A one-dimensional cluster A₂BC with contact forces

The real line holds two bosons A of mass 1, one particle B of mass 5 and one particle C of mass 3. H = Σpᵢ²/2mᵢ + Σgᵢⱼδ(xᵢ − xⱼ) over six pairs (ħ = 1), where g(AA) = −2, g(AB) = −4, g(AC) = −1 and g(BC) = −4. Is A₂BC stable, and where is the bottom E of its spectrum?

Decimal bounds, including those on the margin of stability, are rounded outwards (lower ones down, upper ones up). Percentages come from the printed bounds.

A pair of reduced mass μ has the cusp exp(−κ|x|), with κ = −μg: κ(AA) = 2 × 1/2 = 1, κ(AB) = 4 × 5/6 = 10/3, κ(AC) = 1 × 3/4 = 3/4 and κ(BC) = 4 × 15/8 = 15/2. So A₂ is bound at −½ × 1 × 2 = −1, AB is bound at −½ × 10/3 × 4 = −20/3, AC is bound at −½ × 3/4 × 1 = −3/8 and BC is bound at −½ × 15/2 × 4 = −15.

Hall–Post: the internal kinetic energy is the sum of the pairs' relative ones with weights (mᵢ + mⱼ)/10, and each weight divides that pair's energy. That gives E ≥ −1/(1/5) − 2 × (20/3)/(3/5) − 2 × (3/8)/(2/5) − 15/(4/5) = −3445/72 ≥ −47.8473.

Barta: E is at least the least Hψ/ψ of any positive ψ. The product ψ of the six cusps cancels every δ, and decays in each gap at the rate a = Σκ of the pairs spanning it. With vᵢ = −∂ᵢ ln ψ/mᵢ, the six orderings up to reflection have
ordering | a | v | Hψ/ψ = −Σ½mv² | probability
AABC | 61/12, 49/6, 9 | −61/12, −37/12, −1/6, 3 | −3721/288 − 1369/288 − 5/72 − 27/2 = −4499/144 | 0.2452
AACB | 61/12, 49/6, 85/6 | −61/12, −37/12, −2, 17/6 | −3721/288 − 1369/288 − 6 − 1445/72 = −6299/144 | 0.1558
ABAC | 61/12, 151/12, 9 | −61/12, −3/2, 43/12, 3 | −3721/288 − 45/8 − 1849/288 − 27/2 = −5539/144 | 0.1591
ABCA | 61/12, 151/12, 61/12 | −61/12, −3/2, 5/2, 61/12 | −3721/288 − 45/8 − 75/8 − 3721/288 = −5881/144 | 0.2817
ACAB | 61/12, 151/12, 85/6 | −61/12, −5/2, −19/12, 17/6 | −3721/288 − 75/8 − 361/288 − 1445/72 = −6281/144 | 0.1011
BAAC | 85/6, 151/12, 9 | −17/6, 19/12, 43/12, 3 | −1445/72 − 361/288 − 1849/288 − 27/2 = −5939/144 | 0.0571
The least value, in AACB, proves E ≥ −6299/144 ≥ −43.7431. The probabilities go as 1/Πa, and averaging with their unrounded values gives E ≤ −38.8652.

The v need not be a gradient. Squaring ∂ᵢ + mᵢvᵢ proves E ≥ −max Σ½mv² whenever the separation speeds of two neighbours, before and after their exchange, add up to at least −2g: 4 for AA, 8 for AB, 2 for AC and 8 for BC. The optimum rounds to this, with v reversed and negated in mirror images.
ordering | v | Σ½mv²
AABC | −5.52, −3.52, −0.24, 3.42 | 39.119
AACB | −5.03, −3.03, −1.7, 2.64 | 38.9999
ABAC | −5.32, −1.44, 3.28, 3.09 | 39.03655
ABCA | −5.08, −1.46, 2.54, 4.73 | 39.09605
ACAB | −4.72, −2.35, −1.68, 2.7 | 39.05915
BAAC | −2.75, 1.37, 3.37, 3 | 39.02315
In ABCA, for instance, AB has 3.62 + 4.38 = 8 with BACA, BC has 4 + 4 = 8 with ACBA and CA has 2.19 − 0.19 = 2 with ABAC. Hence E ≥ −39.119.

For an upper bound, let the rate in a gap depend freely on the two groups that it separates: a = 5.1 for A–ABC, 13.8 for B–A₂C, 9.5 for C–A₂B, 8.4 for A₂–BC and 12.5 for AB–AC.
ordering | probability, rounded to sum to 1 | v | Σ½mv² | contacts Σga
AABC | 0.2313 | −5.1, −3.3, −0.22, 19/6 | 33.61 | −10.2 − 33.6 − 38 = −81.8
AACB | 0.1592 | −5.1, −3.3, −1.8, 2.76 | 42.35 | −10.2 − 8.4 − 55.2 = −73.8
ABAC | 0.1554 | −5.1, −1.48, 3, 19/6 | 38.02 | −20.4 − 50 − 9.5 = −79.9
ABCA | 0.2896 | −5.1, −1.48, 37/15, 5.1 | 40.61 | −20.4 − 50 − 5.1 = −75.5
ACAB | 0.1070 | −5.1, −37/15, −1.3, 2.76 | 42.02 | −5.1 − 12.5 − 55.2 = −72.8
BAAC | 0.0575 | −2.76, 1.3, 3, 19/6 | 39.43 | −55.2 − 25 − 9.5 = −89.7
The unrounded entries give E ≤ −38.9464, and sums of 3, 8 and 24 such functions, with identical particles told apart and then symmetrized, give −38.9681, −38.9942 and −39.0005 (0.92 s).

Against E ≤ −39.0005, relative gaps are 23% for Hall–Post, 12% for Barta and 0.17% for the unrounded v, whose bound is −39.0675 (10 ms). Uncertified, the optimum's multipliers (and the trial state) give probability 0.299 (0.295) to ABCA, 0.212 (0.223) to AABC and 0.165 (0.161) to AACB, the trial state's three likeliest orderings, while ⟨δ⟩ is 2.73 (2.71) for AA, 4.25 (4.23) for AB, 3.28 (3.32) for AC and 8.04 (8.02) for BC.

The same bound on the fragments gives thresholds of at least −24.6137 for A + ABC, at least −17.5395 for C + A₂B, −16 for A₂ + BC, −169/24 for AB + AC and at least −2.3129 for B + A₂C. So A₂BC is stable, by at least 14.3868, or about 37% of |E|.